Quantum Max Cut on a graph with 10 vertices and 22 edges

On 10 qubits, hᵢⱼ = (1 − SWAPᵢⱼ)/2 projects on a singlet. Bound the top eigenvalue λ of Σ hᵢⱼ over the 22 edges 1–2, 1–3, 1–8, 1–9, 2–3, 2–5, 2–6, 3–4, 3–7, 4–5, 4–7, 4–9, 4–10, 5–6, 5–9, 6–7, 6–8, 7–8, 7–10, 8–9, 8–10, 9–10.

Bounds are rounded outwards (lower ones down, upper ones up). Percentages come from the printed bounds, and the share of λ that the matching achieves is rounded down.

Any state's score bounds λ from below. A maximum cut, {1,3,5,6,10} | {2,4,7,8,9}, misses 1–3, 4–7, 4–9, 5–6, 7–8, 8–9, and scores 16/2 as a product state. Singlets on the matching 1–8, 2–6, 3–7, 4–10, 5–9 leave 1/4 on the other edges, and score 5 + 17/4 = 9.25.

From above, a star of d edges has Σh ≤ (d+1)/2, so the positive parts of 2⟨h⟩ − 1 form a fractional matching. Its dual, yᵢ + yⱼ ≥ 1 with y = 1/2 on every vertex, gives λ ≤ (22 + 5)/2 = 13.5.

Squares of Hermitian operators are nonnegative, and expand by h² = h and {hᵢⱼ, hᵢₖ} = (hᵢⱼ + hᵢₖ − hⱼₖ)/2. Images are under the 8 symmetries generated by (4 7)(5 6)(8 9), (1 3)(4 8)(5 6)(7 9) and (1 5)(3 6)(4 8).
  (10 − 4h₁,₂ − 2h₁,₃ − 5(h₁,₈ + h₁,₉))² = 100 − 40h₁,₂ − 22h₁,₃ − 47.5(h₁,₈ + h₁,₉) − 4h₂,₃ − 10(h₂,₈ + h₂,₉) − 5(h₃,₈ + h₃,₉) − 12.5h₈,₉, weight 1, 4 images
  (5 − 2(h₄,₁₀ + h₇,₁₀ + h₈,₁₀ + h₉,₁₀))² = 25 − 10(h₄,₁₀ + h₇,₁₀ + h₈,₁₀ + h₉,₁₀) − 2(h₄,₇ + h₄,₈ + h₄,₉ + h₇,₈ + h₇,₉ + h₈,₉), weight 20
  (3 − 2(h₁,₂ + h₁,₃ + h₂,₃))² = 9 − 6(h₁,₂ + h₁,₃ + h₂,₃), weight 26, 2 images
  (3 − 2(h₁,₈ + h₁,₉ + h₈,₉))² = 9 − 6(h₁,₈ + h₁,₉ + h₈,₉), weight 25, 4 images
The weighted sum is ≥ 0, with constant 4×100 + 20×25 + 2×26×9 + 4×25×9 = 2268. Dropping non-edges, each coefficient of −h should reach 200:
  1–2, 2–3, 2–5, 2–6: 40 + 4 + 26×6 = 200
  1–3, 5–6: 2×22 + 26×6 = 200
  8 edges like 1–8: 47.5 + 25×6 = 197.5, short by 2.5 each
  4–7, 4–9, 7–8, 8–9: 12.5 + 20×2 + 25×6 = 202.5
  4–10, 7–10, 8–10, 9–10: 20×10 = 200
Since h ≤ 1, λ ≤ (2268 + 20)/200 = 11.44.

Diagonalization certifies 10.67800 ≤ λ ≤ 10.67801. Measured from the lower end, the stars are 26% off and these squares 7.1%. At level k of a hierarchy, a semidefinite program finds the best sum of squares of degree-k polynomials in Paulis or swaps:
  Pauli level 1 (11 moments): λ ≤ 13.5626, 27% off
  swap level 1 (108 moments): λ ≤ 10.9482, 2.5% off
  Pauli level 2 (108 moments): λ ≤ 10.7953, 1.1% off
  swap level 1 plus products of two edges (551 moments, 0.9 s): λ ≤ 10.67801, <0.001% off

Uncertified ⟨h⟩ at swap level 1 (in brackets, the top eigenstate), for one edge of each symmetry class: 0.55 (0.55) on 1–2, 0.35 (0.26) on 1–3, 0.62 (0.65) on 1–8, 0.23 (0.14) on 4–7, 0.56 (0.56) on 4–10.

Total spin 5 scores 0. For each lower total spin S, the top eigenvalue, and its bound from swap level 1 with ⟨hS²⟩ = S(S+1)⟨h⟩ imposed:
  S = 4, irrep [9,1], dimension 10 − 1 = 9: 3.5; bound 3.689
  S = 3, irrep [8,2], dimension 45 − 10 = 35: 6.562; bound 6.701
  S = 2, irrep [7,3], dimension 120 − 45 = 75: 8.672; bound 8.911
  S = 1, irrep [6,4], dimension 210 − 120 = 90: 9.918; bound 10.363
  S = 0, irrep [5,5], dimension 252 − 210 = 42: 10.678; bound 10.940
Only S = 0 has a bound reaching λ.

By the printed squares alone, the matching achieves 9.25/11.44 ≥ 80.8% of λ.